The curvature of the energy in N for atoms coupled to cavities on an open chain of four sites

The bonds ⟨ij⟩ are 1–2, 2–3, 3–4. N bosonic excitations hop by −Σ t(bᵢ†bⱼ + bⱼ†bᵢ). On sites 1 and 4 a two-level atom holds at most one, at energy δ, and elsewhere a cavity holds any number, at energy 0. With E(N) the lowest eigenvalue, is G = E(N + 1) + E(N − 1) − 2E(N) positive?
  (a) N = 2; t = 2 on 2–3 and 1 elsewhere; δ = −6
  (b) N = 2; t = 3; δ = 1

Bounds are rounded outwards (lower ones down, upper ones up). Percentages come from the rounded numbers as printed.

(a) Take N = 1. Use the symmetric wavefunction ψ of the N positions, labelled by the sites' occupations. A hop from a site with n bosons then carries a factor n. No off-diagonal element is positive, so by Perron–Frobenius some ground state is nonnegative and has every symmetry. Up to the site permutation (1 4)(2 3), the amplitudes (with their weights) are ψ₁ on 1000 (2), ψ₂ on 0100 (2). The weight w counts the configurations that share an amplitude, times N!/Π nᵢ!. H is symmetric for the squared norm Σ wψ², and ⟨H⟩ = Σ wψ(Hψ)/Σ wψ². On the amplitudes, H acts as
  (Hψ)₁ = −6ψ₁ − ψ₂
  (Hψ)₂ = −ψ₁ − 2ψ₂
For any positive ψ, the lowest level is a weighted average of the entry-by-entry ratios Hψ/ψ, as the overlap of ψ with that nonnegative ground state shows. So the least ratio is a lower bound (Barta), while ⟨H⟩ is an upper bound. ψ = (38, 9) gives Hψ = (−237, −56), with ratios of about −6.24, −6.22. The least gives E(1) ≥ −237/38 ≥ −6.2369, and ⟨H⟩ = (−18012 − 1008)/(2888 + 162) = −1902/305 ≤ −6.2360.

Take N = 2. The amplitudes (with their weights) are ψ₁ on 1100 (4), ψ₂ on 1010 (4), ψ₃ on 1001 (2), ψ₄ on 0200 (2), ψ₅ on 0110 (2). Now
  (Hψ)₁ = −6ψ₁ − 2ψ₂ − ψ₄
  (Hψ)₂ = −2ψ₁ − 6ψ₂ − ψ₃ − ψ₅
  (Hψ)₃ = −2ψ₂ − 12ψ₃
  (Hψ)₄ = −2ψ₁ − 4ψ₅
  (Hψ)₅ = −2ψ₂ − 4ψ₄
ψ = (3, 7, 36, 2, 2) gives Hψ = (−34, −86, −446, −14, −22), with ratios of about −11.33, −12.29, −12.39, −7, −11. The least gives E(2) ≥ −223/18 ≥ −12.3889, and ⟨H⟩ = (−408 − 2408 − 32112 − 56 − 88)/(36 + 196 + 2592 + 8 + 8) = −4384/355 ≤ −12.3492.

Take N = 3. The amplitudes (with their weights) are ψ₁ on 1200 (6), ψ₂ on 1110 (12), ψ₃ on 1101 (12), ψ₄ on 1020 (6), ψ₅ on 0300 (2), ψ₆ on 0210 (6). Now
  (Hψ)₁ = −6ψ₁ − 4ψ₂ − ψ₅
  (Hψ)₂ = −2ψ₁ − 6ψ₂ − ψ₃ − 2ψ₄ − ψ₆
  (Hψ)₃ = −ψ₂ − 14ψ₃ − ψ₄
  (Hψ)₄ = −4ψ₂ − 2ψ₃ − 6ψ₄ − ψ₆
  (Hψ)₅ = −3ψ₁ − 6ψ₆
  (Hψ)₆ = −2ψ₂ − ψ₄ − 2ψ₅ − 4ψ₆
ψ = (5, 9, 36, 13, 3, 4) gives Hψ = (−69, −130, −526, −190, −39, −53), with ratios of about −13.8, −14.44, −14.61, −14.62, −13, −13.25. The least gives E(3) ≥ −190/13 ≥ −14.6154, and ⟨H⟩ = (−2070 − 14040 − 227232 − 14820 − 234 − 1272)/(150 + 972 + 15552 + 1014 + 18 + 96) ≤ −14.5864.

Hence G ≥ −14.6154 − 6.2369 − 2·(−12.3492) = 3.8461 and G ≤ −14.5864 − 6.236 − 2·(−12.3889) = 3.9554, a range of 2.8% of the uncertified numerical value 3.902. So G > 0, and at any chemical potential μ strictly between −6.1123 and −2.2662, E − μN is lower at N = 2 than at 1 or 3.

(b) Take N = 1. Up to the site permutation (1 4)(2 3), the amplitudes (with their weights) are ψ₁ on 1000 (2), ψ₂ on 0100 (2). Now
  (Hψ)₁ = ψ₁ − 3ψ₂
  (Hψ)₂ = −3ψ₁ − 3ψ₂
ψ = (15, 28) gives Hψ = (−69, −129), with ratios of about −4.6, −4.61. The least gives E(1) ≥ −129/28 ≥ −4.6072, and ⟨H⟩ = (−2070 − 7224)/(450 + 1568) = −4647/1009 ≤ −4.6055.

Take N = 2. The amplitudes (with their weights) are ψ₁ on 1100 (4), ψ₂ on 1010 (4), ψ₃ on 1001 (2), ψ₄ on 0200 (2), ψ₅ on 0110 (2). Now
  (Hψ)₁ = ψ₁ − 3ψ₂ − 3ψ₄
  (Hψ)₂ = −3ψ₁ + ψ₂ − 3ψ₃ − 3ψ₅
  (Hψ)₃ = −6ψ₂ + 2ψ₃
  (Hψ)₄ = −6ψ₁ − 6ψ₅
  (Hψ)₅ = −6ψ₂ − 6ψ₄
ψ = (18, 21, 12, 39, 40) gives Hψ = (−162, −189, −102, −348, −360), with ratios of about −9, −9, −8.5, −8.92, −9. The least gives E(2) ≥ −9, and ⟨H⟩ = (−11664 − 15876 − 2448 − 27144 − 28800)/(1296 + 1764 + 288 + 3042 + 3200) = −6138/685 ≤ −8.9605.

Take N = 3. The amplitudes (with their weights) are ψ₁ on 1200 (6), ψ₂ on 1110 (12), ψ₃ on 1101 (12), ψ₄ on 1020 (6), ψ₅ on 0300 (2), ψ₆ on 0210 (6). Now
  (Hψ)₁ = ψ₁ − 6ψ₂ − 3ψ₅
  (Hψ)₂ = −3ψ₁ + ψ₂ − 3ψ₃ − 3ψ₄ − 3ψ₆
  (Hψ)₃ = −3ψ₂ − ψ₃ − 3ψ₄
  (Hψ)₄ = −6ψ₂ − 6ψ₃ + ψ₄ − 3ψ₆
  (Hψ)₅ = −9ψ₁ − 9ψ₆
  (Hψ)₆ = −6ψ₂ − 3ψ₄ − 3ψ₅ − 6ψ₆
ψ = (15, 17, 9, 19, 36, 37) gives Hψ = (−195, −223, −117, −248, −468, −489), with ratios of about −13, −13.12, −13, −13.05, −13, −13.22. The least gives E(3) ≥ −489/37 ≥ −13.2163, and ⟨H⟩ = (−17550 − 45492 − 12636 − 28272 − 33696 − 108558)/(1350 + 3468 + 972 + 2166 + 2592 + 8214) ≤ −13.1224.

Hence G ≥ −13.2163 − 4.6072 − 2·(−8.9605) = 0.0975 and G ≤ −13.1224 − 4.6055 − 2·(−9) = 0.2721, a range of 90% of the numerical value 0.194. So G > 0, and at any chemical potential μ strictly between −4.3533 and −4.2558, E − μN is lower at N = 2 than at 1 or 3.